Quantum free energy of a crystal with the corner-linked octahedra structure at T = 1/4

An infinite crystal has lattice vectors (2, 0, 0), (0, 2, 0) and (0, 0, 2), with A of mass 2 at (0, 0, 0) and B of mass 1 at (1, 0, 0), (0, 1, 0), (0, 0, 1). Each pair along a unit vector n has energy ½κ(n·(u − u′))² in its displacements, with κ = 3 at distance 1 and κ = 1 at distance √2. With ħ and Boltzmann's constant 1, bound W, the excess of the quantum over the classical free energy per mode.

Bounds are rounded outwards (lower ones down, upper ones up), and the gaps between them come from the printed numbers.

W is the mean of g = T ln(sinh y/y), y = 2√x, over the eigenvalues x = ω² of D, the matrix of force constants with each row divided by the mass of its site. As a sum of T ln(1 + x/ν²) over Matsubara frequencies ν, g(x) has derivatives of alternating sign. Since (a − b)² ≤ 2a² + 2b² for each spring, x is at most twice the highest ω² of one atom with the rest clamped, so x ≤ 20.

Site A has six springs of 3 to mass 1, so its own block of D has eigenvalues 3, 3, 3 and it adds to tr D² 3×3² + 6×9/2 = 54.
Each of the three sites B has two springs of 3 to mass 2 and eight springs of 1 to mass 1, so its own block of D has eigenvalues 2, 2, 10 and it adds to tr D² 2×2² + 10² + 2×9/2 + 8×1 = 125.

For k = 0, 1, …, the moments mₖ = ⟨xᵏ⟩ begin 1, 17/4, 143/4, 385, 4466, 425809/8, 10296387/16, 7859837. The means of (20 − x)xᵏ begin 63/4, 197/4, 330, 3234, 288751/8, 6735973/16.

A Gauss, Radau or Lobatto rule replaces the spectrum by a few weighted nodes with the same moments up to order K, fixing none, one or both ends of x's range as nodes. The others are the roots of a polynomial that is orthogonal under the weight which vanishes at those ends. The rule integrates a Hermite interpolant of g, whose remainder has one sign, so rules with a node at 0 give lower bounds and the others upper bounds.
K = 1: Lobatto gives (63/80) g(0) + (17/80) g(20), so W ≥ 0.321.
   Gauss gives g(17/4), so W ≤ 0.504.
K = 2: Radau gives (283/572) g(0) + (289/572) g(143/17), so W ≥ 0.423.
   Radau gives 0.9334 g(197/63) + (283/4252) g(20) ≈ 0.369 + 0.101, so W ≤ 0.470.
K = 3: Lobatto gives 0.4200 g(0) + 0.5527 g(1320/197) + 0.02734 g(20) ≈ 0 + 0.392 + 0.041, so W ≥ 0.433.
   Gauss, from the roots of 283x² − 3729x + 5731, gives 0.74297 g(1.7763) + 0.257030 g(11.4003) ≈ 0.1834 + 0.2667, so W ≤ 0.451.
K = 4: Radau, from the roots of 521x² − 7588x + 16632, gives 0.1809 g(0) + 0.5962 g(2.688) + 0.2229 g(11.88) ≈ 0 + 0.2082 + 0.2379, so W ≥ 0.4461.
   Radau, from the roots of 44351x² − 554928x + 805992, gives 0.723509 g(1.67726) + 0.27205 g(10.835) + 0.004444 g(20) ≈ 0.16996 + 0.27243 + 0.00673, so W ≤ 0.4492.
K = 5: Lobatto, from the roots of 1611984x² − 22732907x + 46471128, gives 0.1552 g(0) + 0.61012 g(2.4805) + 0.2335 g(11.62) + 0.001144 g(20) ≈ 0 + 0.1994 + 0.2455 + 0.0017, so W ≥ 0.4466.
   Gauss, from the roots of 52954x³ − 985143x² + 4509021x − 4331767, gives 0.59528 g(1.3084) + 0.20647 g(5.1460) + 0.198251 g(12.1494) ≈ 0.11261 + 0.12034 + 0.21492, so W ≤ 0.4479.

Gaps are relative to the last row's midpoint, W ≈ 0.447, and some odd K are skipped.
K | W ≥ | W ≤ | gap/W
6 | 0.44719 | 0.44767 | 0.11%
7 | 0.44724 | 0.44743 | 0.043%
8 | 0.447355 | 0.447407 | 0.012%
10 | 0.4473800 | 0.4473889 | 0.0020%
12 | 0.4473829 | 0.4473842 | 0.00029%
These rules and 12 exact moments took 1 s. The Wigner–Kirkwood series begins 17/24 − 143/180 + 176/81 − 5104/675 ≈ −5.475, with growing terms. Over a range of T, K = 8 gives:
T | W ≥ | W ≤
1 | 0.166419 | 0.166420
1/2 | 0.292173 | 0.292174
1/4 | 0.447355 | 0.447407
1/8 | 0.5948 | 0.5959
1/16 | 0.7082 | 0.7120

Doubling the mass of every B changes the moments to 1, 5/2, 47/4, 1121/16, 7265/16, …, and K = 12 then gives 0.2989728 ≤ W′ ≤ 0.2989729. The reduced isotopic partition-function ratio r per B has ln r = 4(W − W′)/T, so 2.374560 ≤ ln r ≤ 2.374583, where Bigeleisen and Mayer's first-order formula gives 4.67.